The scattering length of the tail 1/r⁶ + 1/r¹⁰ outside a hard core in the s wave, bounded by its Born series

In the continuum in three dimensions, H = −∇² + g v(r) (ħ = 1, mass ½), with v(r) = 1/r⁶ + 1/r¹⁰ outside a hard core at r = 1, where the wavefunction vanishes. At zero energy and ℓ = 0 the radial function R approaches 1 − a/r. How tightly do N Born terms confine a at g = −19 and g = 80, and what changes with ℓ = 1?

Bounds are rounded outwards (lower ones down, upper ones up), as is the limit on the eigenvalues x, but coefficients in formulas go to the nearest. Percentages, except shares of μ, come from the printed numbers.

Expand r R = Σ(−g)ⁿfₙ from the free solution f₀ = r − 1. Later orders are bounded and solve −fₙ₊₁″ = v fₙ with fₙ₊₁(1) = 0. Then a = 1 + m₀g − m₁g² + m₂g³ − …, with mₙ = fₙ₊₁(∞).

v f₀ = 1/r⁵ − 1/r⁶ + 1/r⁹ − 1/r¹⁰
f₁ = 47/1260 − 1/(12r³) + 1/(20r⁴) − 1/(56r⁷) + 1/(72r⁸)
m₀ = 47/1260 ≈ 0.03730159
m₁ ≈ 0.001209113, m₂ ≈ 0.00004748747, m₃ ≈ 1.919992×10⁻⁶, m₄ ≈ 7.807820×10⁻⁸, m₅ ≈ 3.179105×10⁻⁹, m₆ ≈ 1.294798×10⁻¹⁰

These are moments of a positive measure μ on the eigenvalues x of the Birman–Schwinger kernel K = √v (−∇²)⁻¹ √v, and a − 1 = ∫ g dμ/(1 + gx). Here Tr K = 23/360 ≈ 0.063889 and Tr K² = 6343/3580200 ≈ 0.0017717, which exceeds each x², so 0 < x < 1/23. For g > −23, Jensen's inequality for dμ shows that 1 + (47g/1260)/(1 + 0.0324145g) is below a for repulsion and above it for attraction. For x dμ it gives a ≤ 1 + 47g/1260 − 0.00120911g²/(1 + 0.0392746g). For (1 − 23x)dμ, whose mean is (m₁ − 23m₂)/(m₀ − 23m₁) ≈ 0.0123158, it gives a ≥ 1 + 0.0132433g/(1 + 0.0123158g) + 0.0240583g/(1 + g/23). With m₀m₂ − m₁² ≈ 3.0940×10⁻⁷, m₀m₃ − m₁m₂ ≈ 1.4201×10⁻⁸ and m₁m₃ − m₂² ≈ 6.6427×10⁻¹¹, the two-point Gauss rule sharpens the first formula to 1 + (47g/1260 + 0.000502957g²)/(1 + 0.0458980g + 0.000214695g²). Decimals are shown rounded, while these formulas, the Born sums and the bounds use unrounded ones. The tables use such rules for N moments, fixing nodes at the ends of the range as needed (Radau, Lobatto), and gaps are relative to a − 1 as found by direct integration.

At g = −19 the sector has no bound state, since 19 < 23:
N | Born sum | lower | upper | gap
1 | 0.2913 | −3.08 | 0.30 | 131%
2 | −0.1452 | −2.22 | −0.84 | 54%
3 | −0.4709 | −1.96 | −1.42 | 21%
4 | −0.7212 | −1.79 | −1.5659 | 8.7%
5 | −0.9145 | −1.611 | −1.57537 | 1.4%
6 | −1.064 | −1.5783 | −1.575916 | 0.093%
7 | −1.180 | −1.576009 | −1.57593329 | 0.0029%
Direct integration (uncertified) gives −1.57593379, so the four-term sum misses by 33% and the Gauss rule by 0.39%.

At g = 80 the series diverges, its radius being below m₀/m₁ ≈ 30.85:
N | Born sum | lower | upper | gap
1 | 3.984 | 1.66 | 3.99 | 225%
2 | −3.754 | 1.83 | 2.26 | 42%
3 | 20.56 | 1.963 | 2.116 | 15%
4 | −58.08 | 2.0259 | 2.079 | 5.1%
5 | 197.8 | 2.0291 | 2.0377 | 0.83%
6 | −635.6 | 2.03581 | 2.0372 | 0.13%
7 | 2080 | 2.03585 | 2.035983 | 0.013%
Direct integration (uncertified) gives 2.035967, so the upper bound has 81% of the slack at N = 4.

With ℓ = 1, R approaches r − a/r², r²R = Σ(−g)ⁿfₙ, f₀ = r³ − 1 and −fₙ₊₁″ + 2fₙ₊₁′/r = v fₙ with fₙ₊₁(1) = 0:
v f₀ = 1/r³ − 1/r⁶ + 1/r⁷ − 1/r¹⁰
f₁ = 351/1540 − 1/(4r) + 1/(28r⁴) − 1/(40r⁵) + 1/(88r⁸)
m₀ = 351/1540 ≈ 0.2279221
m₁ ≈ 0.002518378, m₂ ≈ 0.00006101146, m₃ ≈ 1.611208×10⁻⁶
Now Tr K = 29/616 ≈ 0.047078 and Tr K² = 32719/40554360 ≈ 0.00080679, so 0 < x < 1/35. For g > −35, 1 + 0.154605g/(1 + 0.00273988g) + 0.0733173g/(1 + g/35) ≤ a ≤ 1 + 351g/1540 − 0.00251838g²/(1 + 0.0242265g). At g = −19 that is −5.147 ≤ a ≤ −5.015, around the integrated −5.0887, a gap of 2.2% instead of 21%. The Gauss rule 1 + (351g/1540 + 0.00391763g²)/(1 + 0.0282378g + 0.0000443217g²) gives a ≤ −5.0820. Numerically, the largest x is 1/36.96 instead of 1/24.55, and its share of μ 35% instead of 76%.